Ising model on the simple cubic lattice, with J₁, J₂ and h

The infinite simple cubic lattice consists of the integer points (x, y, z), with metric R² = x² + y² + z². Each site has a spin σ = ±1, and H = Σ J σᵢσⱼ − Σ h σᵢ, counting each pair once, with couplings labelled by symmetry class.

class | R² | example | pairs per site
1 | 1 | (0,0,0) to (1,0,0) | 3
2 | 2 | (0,0,0) to (1,1,0) | 6

Bound the ground-state energy per site, E₀, for (J₁, J₂, h) = (−3, 2, 9), (2, 1, 1), (2, 1, 9), (−3, 2, 3) and (−6, 1, 2).

With spatial averages M = ⟨σ⟩ and C = ⟨σᵢσⱼ⟩, the energy per site is E = 3J₁C₁ + 6J₂C₂ − hM. An inequality that holds in every state of a small cluster can be averaged over all the cluster's symmetry images. That makes it a linear constraint on these moments in any configuration, periodic or not. Below, a, b, c, … are the values on a cluster's sites, in order, and brackets give the classes of their pairs. Each step adds a constraint that the last optimum violates, and minimizes E again. The steps were picked from a wider search, with the final certificate known.

For (−3, 2, 9), E = −9M − 9C₁ + 12C₂. Term by term, E ≥ −30 at the moments (M, C₁, C₂) = (1, 1, −1).
On the pair a (0,0,0), b (1,1,0) [in class 2], L₁ = ⟨(1−a)(1−b)⟩ = 1 − 2M + C₂ ≥ 0. It was −2 at the last optimum; now linear programming gives E ≥ −21 at (0, 1, −1).
On the right triangle a (0,0,0), b (1,0,0), c (0,1,0) [ab, ac in class 1; bc in 2], ⟨(b+c−a)²⟩ = 3 − 4C₁ + 2C₂ ≥ 1, as the sum is odd, so L₂ = 1 − 2C₁ + C₂ ≥ 0. It was −2; now E ≥ −12 at (0, 0, −1).
On (1,0,0), (0,1,0), (0,0,1) [all pairs in class 2], (a+b+c)² ≥ 1 gives L₃ = 1 + 3C₂ ≥ 0. It was −2; now E ≥ −10 at (1/3, 1/3, −1/3).
On the tetrahedron a (0,0,0), b (1,0,0), c (0,1,0), d (0,0,1) [ab, ac, ad in 1; bc, bd, cd in 2], ⟨(b+c+d−a−1)²⟩ = 5 − 4M − 6C₁ + 6C₂ ≥ 1, so L₄ = 2 − 2M − 3C₁ + 3C₂ ≥ 0. It was −2/3; now E ≥ −8 at (1/3, 1/9, −1/3).
On the regular tetrahedron a (0,0,0), b (1,1,0), c (1,0,1), d (0,1,1) [all pairs in class 2], ⟨(a+b+c+d−1)²⟩ = 5 − 8M + 12C₂ ≥ 1, so L₅ = 1 − 2M + 3C₂ ≥ 0. It was −2/3; now E ≥ −15/2 at (1/2, 1/3, 0).
The certificate is E + 15/2 = (3/4)L₁ + 3L₄ + (3/4)L₅, in which no term is negative. From above, a search of periodic cells suggests σ = −1 only at (0,0,0), with periods (1,0,0), (0,2,0), (0,0,2) (4-site cell). Per cell 4 of 12 and 12 of 24 pairs are antiparallel, which matches the optimum, so E₀ = −15/2.
Relative to the ordering energy (a uniformly random configuration’s energy minus this one’s), 15/2, the gap went 300%, 180%, 60%, 33%, 6.7%, 0, and dropping one constraint reopens it to 6.7% (L₁), 20% (L₄) or 6.7% (L₅). For general couplings the multipliers are (3h − 12J₂)/4 on L₁, −J₁ on L₄ and (4J₁ + 12J₂ − h)/4 on L₅. Varying h alone, the proof holds for 8 ≤ h ≤ 12. Below 8 the structure is beaten by σ = −1 only where z ≡ 0 mod 2 (2-site cell), with moments (0, 1/3, −1/3). Above 12 it is beaten by σ = +1 everywhere, with moments (1, 1, 1).

For (2, 1, 1), E = −M + 6C₁ + 6C₂. With L₁ to L₅, E ≥ −8 at (0, −1, −1/3).
On the sites of L₂, (a+b+c)² ≥ 1 gives L₆ = 1 + 2C₁ + C₂ ≥ 0. It was −4/3; now E ≥ −4 at (0, −1/3, −1/3).
The certificate is E + 4 = (1/2)L₃ + (1/2)L₅ + 3L₆. Take σ = −1 only where y + z ≡ 0 mod 2 (2-site cell). Per cell 4 of 6 and 8 of 12 pairs are antiparallel, which matches the optimum, so E₀ = −4.
Relative to the ordering energy, 4, the gap went 100%, 0, and dropping one constraint reopens it to 25% (L₃), 8.3% (L₅) or 100% (L₆). The simpler choice of σ = +1 everywhere has moments (1, 1, 1), so the certificate's nonzero terms are L₃ = 4, L₅ = 2 and L₆ = 4, and it lies (1/2)·4 + (1/2)·2 + 3·4 = 15 above the lower bound.

For (2, 1, 9), E = −9M + 6C₁ + 6C₂. With L₁ to L₆, E ≥ −9 at (1, −1, 1).
On (0,0,0), (1,0,0) [in class 1], L₇ = ⟨(1−a)(1−b)⟩ = 1 − 2M + C₁ ≥ 0. It was −2; now E ≥ −6 at (2/7, −3/7, −1/7).
On the square a (0,0,0), b (1,0,0), c (0,1,0), d (1,1,0) [ab, ac, bd, cd in 1; ad, bc in 2], ⟨(a+b+c+d−1)²⟩ = 5 − 8M + 8C₁ + 4C₂ ≥ 1, so L₈ = 1 − 2M + 2C₁ + C₂ ≥ 0. It was −4/7; now E ≥ −9/2 at (1/2, 0, 0).
The certificate is E + 9/2 = (9/8)L₅ + (3/4)L₇ + (21/8)L₈. Take σ = −1 only at (0,0,0), with periods (1,1,1), (1,−1,1), (−1,1,1) (4-site cell). Per cell 6 of 12 and 12 of 24 pairs are antiparallel, which matches the optimum, so E₀ = −9/2.
Relative to the ordering energy, 9/2, the gap went 100%, 33%, 0, and dropping one constraint reopens it to 11% (L₅) or 33% (L₈). Dropping just L₇ costs nothing. As M = 1/2 − (1/8)L₅ − (3/4)L₇ + (3/8)L₈, any configuration within ε of E₀ has 1/2 − ε ≤ M ≤ 1/2 + (1/7)ε.

For (−3, 2, 3), E = −3M − 9C₁ + 12C₂. With L₁ to L₈, E ≥ −7 at (0, 1/3, −1/3).
The certificate is E + 7 = (9/2)L₂ + L₃ + (3/2)L₅. Take σ = −1 only where z ≡ 0 mod 2 (2-site cell). Per cell 2 of 6 and 8 of 12 pairs are antiparallel, which matches the optimum, so E₀ = −7.
Relative to the ordering energy, 7, dropping one constraint reopens the gap to 43% (L₂) or 29% (L₃). Dropping just L₅ costs nothing. As M = (1/2)L₃ − (1/2)L₅, any configuration within ε of E₀ has −(1/3)ε ≤ M ≤ (1/2)ε.

For (−6, 1, 2), E = −2M − 18C₁ + 6C₂. With L₁ to L₈, E ≥ −14 at (1, 1, 1).
The certificate is E + 14 = 6L₂ + 2(1 − M) + 6(1 − C₁). Take σ = +1 everywhere. Per cell 0 of 3 and 0 of 6 pairs are antiparallel, which matches the optimum, so E₀ = −14.
Relative to the ordering energy, 14, dropping one constraint reopens the gap to 29% (L₂). For general couplings the multipliers are 6J₂ on L₂, h on (1 − M) and −3J₁ − 12J₂ on (1 − C₁). Varying h alone, the proof holds for h ≥ 0.

The searches whose results were kept took 0.5 s.